Critical couplings of the tail 1/r³ with interior 1 in four dimensions, from Birman–Schwinger traces

In the continuum in four dimensions, H = −∇² − g v(r) (ħ = 1, mass ½), with v(r) = 1 for r < 1 and v(r) = 1/r³ beyond. Bound states with ℓ = 0 appear at couplings g₁ < g₂ < …. Bound the first two from the sums Tₙ = Σⱼ gⱼ⁻ⁿ, then repeat for ℓ = 1 and for ℓ = 2.

Bounds are rounded outwards (lower ones down, upper ones up). Percentages come from the printed numbers.

At zero energy and r < 1 the radial function is f, with f″ + 3f′/r = −g v f and f(0) = 1, and for r > 1 the decaying radial function is h/r², with h″ − h′/r = −g v h and h(∞) = 1. They match when the Jost function D(g) = f h + (f′h − f h′)/2, at r = 1, vanishes. In f = Σ(−g)ⁿfₙ and h = Σ(−g)ⁿhₙ, each order multiplies by v and then turns r^p into r^(p+2)/((p + 2)(p + 4)) inside, and r^(−p) into r^(2−p)/((p − 2)p) outside. With D = Σ(−g)ⁿdₙ:

f₁ = r²/8 and h₁ = 1/(3r), so at r = 1, f₁ = 1/8, f₁′ = 1/4, h₁′ = −1/3
d₁ = 1/4 + 1/2 = 3/4 = 0.75
f₂ = r⁴/192 and h₂ = 1/(24r²), so at r = 1, f₂ = 1/192, f₂′ = 1/48, h₂′ = −1/12
d₂ = 1/64 + 5/48 + 1/12 = 13/64 = 0.203125
f₃ = r⁶/9216 and h₃ = 1/(360r³), so at r = 1, f₃ = 1/9216, f₃′ = 1/1536, h₃′ = −1/120
d₃ = 1/2304 + 7/1152 + 1/64 + 1/144 = 67/2304 ≈ 0.02907986
d₄ = 213/81920, d₅ = 157/983040, d₆ = 21319/2972712960

Decimals are shown rounded, and later steps use unrounded values. D is the determinant Π(1 − g/gⱼ) of a positive kernel, so T₁ = d₁, T₂ = d₁T₁ − 2d₂, and so on by Newton's identities:

T₂ = 9/16 − 13/32 = 5/32 = 0.15625
T₃ = 15/128 − 39/256 + 67/768 = 5/96 ≈ 0.05208333
T₄ = 5/128 − 65/2048 + 67/3072 − 213/20480 = 1151/61440 ≈ 0.01873372
T₅ ≈ 0.006863064, T₆ ≈ 0.002527073

Positivity means Tₙ^(−1/n) < g₁ < Tₙ₋₁/Tₙ. By Bonferroni's inequalities, the first zero of D cut off at order n is a lower bound for odd n and an upper one for even n. A validated node count gives 2.709978 < g₁ < 2.709979, and brackets give each printed bound's relative error, from the middle of that interval.

n | Tₙ^(−1/n) | Tₙ₋₁/Tₙ | zero at order n
1 | 1.33 (51%) | none | 1.33 (51%)
2 | 2.52 (7.0%) | 4.80 (77%) | none
3 | 2.677 (1.2%) | 3.00 (11%) | 2.28 (16%)
4 | 2.7029 (0.26%) | 2.781 (2.6%) | 3.16 (17%)
5 | 2.7082 (0.066%) | 2.730 (0.74%) | 2.689 (0.77%)
6 | 2.70954 (0.016%) | 2.7159 (0.22%) | 2.7121 (0.078%)

Four traces also define a 2×2 Ritz problem, (T₁ − gT₂)(T₃ − gT₄) = (T₂ − gT₃)², or g² − (34872/1265)g + 17280/253 = 0. Its roots G₁ ≈ 2.75246 and G₂ ≈ 24.814 give g₁ ≤ 2.753, 1.7 times closer than T₃/T₄, and g₂ ≤ 24.9. Taking G₂⁻⁴ ≈ 2.64×10⁻⁶ out of T₄ raises that trace's bound from 2.702987 to g₁ ≥ 2.703082, which removes 1.4% of its error. Taking G₁⁻² ≈ 0.13200 out of T₂ gives g₂ ≥ 6.42, which is 26% below the node count's g₂ ≈ 8.6737.

For ℓ = 1, the divisors are (p + 2)(p + 6) and (p − 2)(p + 2), and D = f h + (f′h − f h′)/4:
f₁ = r²/12 and h₁ = 1/(5r), so at r = 1, f₁ = 1/12, f₁′ = 1/6, h₁′ = −1/5
d₁ = 1/8 + 1/4 = 3/8 = 0.375
f₂ = r⁴/384 and h₂ = 1/(60r²), so at r = 1, f₂ = 1/384, f₂′ = 1/96, h₂′ = −1/30
d₂ = 1/192 + 7/240 + 1/40 = 19/320 = 0.059375
f₃ = r⁶/23040 and h₃ = 1/(1260r³), so at r = 1, f₃ = 1/23040, f₃′ = 1/3840, h₃′ = −1/420
d₃ = 1/9216 + 3/2560 + 1/360 + 1/720 = 251/46080 ≈ 0.005447049
d₄ = 2857/8601600
T₂ = 9/64 − 19/160 = 7/320 = 0.021875
T₃ = 21/2560 − 57/2560 + 251/15360 = 7/3072 ≈ 0.002278646
T₄ = 7/8192 − 133/102400 + 251/122880 − 2857/2150400 = 29/107520 ≈ 0.0002697173
Then g² − (84720/1169)g + 88704/167 = 0, so 7.803 ≤ g₁ ≤ 8.28 and, from T₃, 12.4 ≤ g₂ ≤ 64.2.

For ℓ = 2, the divisors are (p + 2)(p + 8) and (p − 2)(p + 4), and D = f h + (f′h − f h′)/6:
f₁ = r²/16 and h₁ = 1/(7r), so at r = 1, f₁ = 1/16, f₁′ = 1/8, h₁′ = −1/7
d₁ = 1/12 + 1/6 = 1/4 = 0.25
f₂ = r⁴/640 and h₂ = 1/(112r²), so at r = 1, f₂ = 1/640, f₂′ = 1/160, h₂′ = −1/56
d₂ = 1/384 + 3/224 + 1/84 = 25/896 ≈ 0.02790179
f₃ = r⁶/46080 and h₃ = 1/(3024r³), so at r = 1, f₃ = 1/46080, f₃′ = 1/7680, h₃′ = −1/1008
d₃ = 1/23040 + 11/26880 + 5/5376 + 1/2016 = 101/53760 ≈ 0.001878720
d₄ = 1343/15482880
T₂ = 1/16 − 25/448 = 3/448 ≈ 0.006696429
T₃ = 3/1792 − 25/3584 + 101/17920 = 3/8960 ≈ 0.0003348214
T₄ = 3/35840 − 75/401408 + 101/215040 − 1343/3870720 = 1061/54190080 ≈ 0.00001957923
Then g² − (322000/2307)g + 1572480/769 = 0, so 15.03 ≤ g₁ ≤ 16.7 and, from T₃, 20.4 ≤ g₂ ≤ 123.0.

In these two cases node counts give g₁ ≈ 7.8929 and 15.388, and g₂ ≈ 17.700 and 29.269, so g₂/g₁ goes from 3.20 to 2.24 and 1.90. Bargmann's 1/T₁ now falls short of g₁ by 66% and 74%, and T₂^(−1/2) by 14% and 21%. These intervals don't order the second ℓ = 0 level and the first ℓ = 2 level, which the node count puts at g ≈ 8.6737 and 15.388.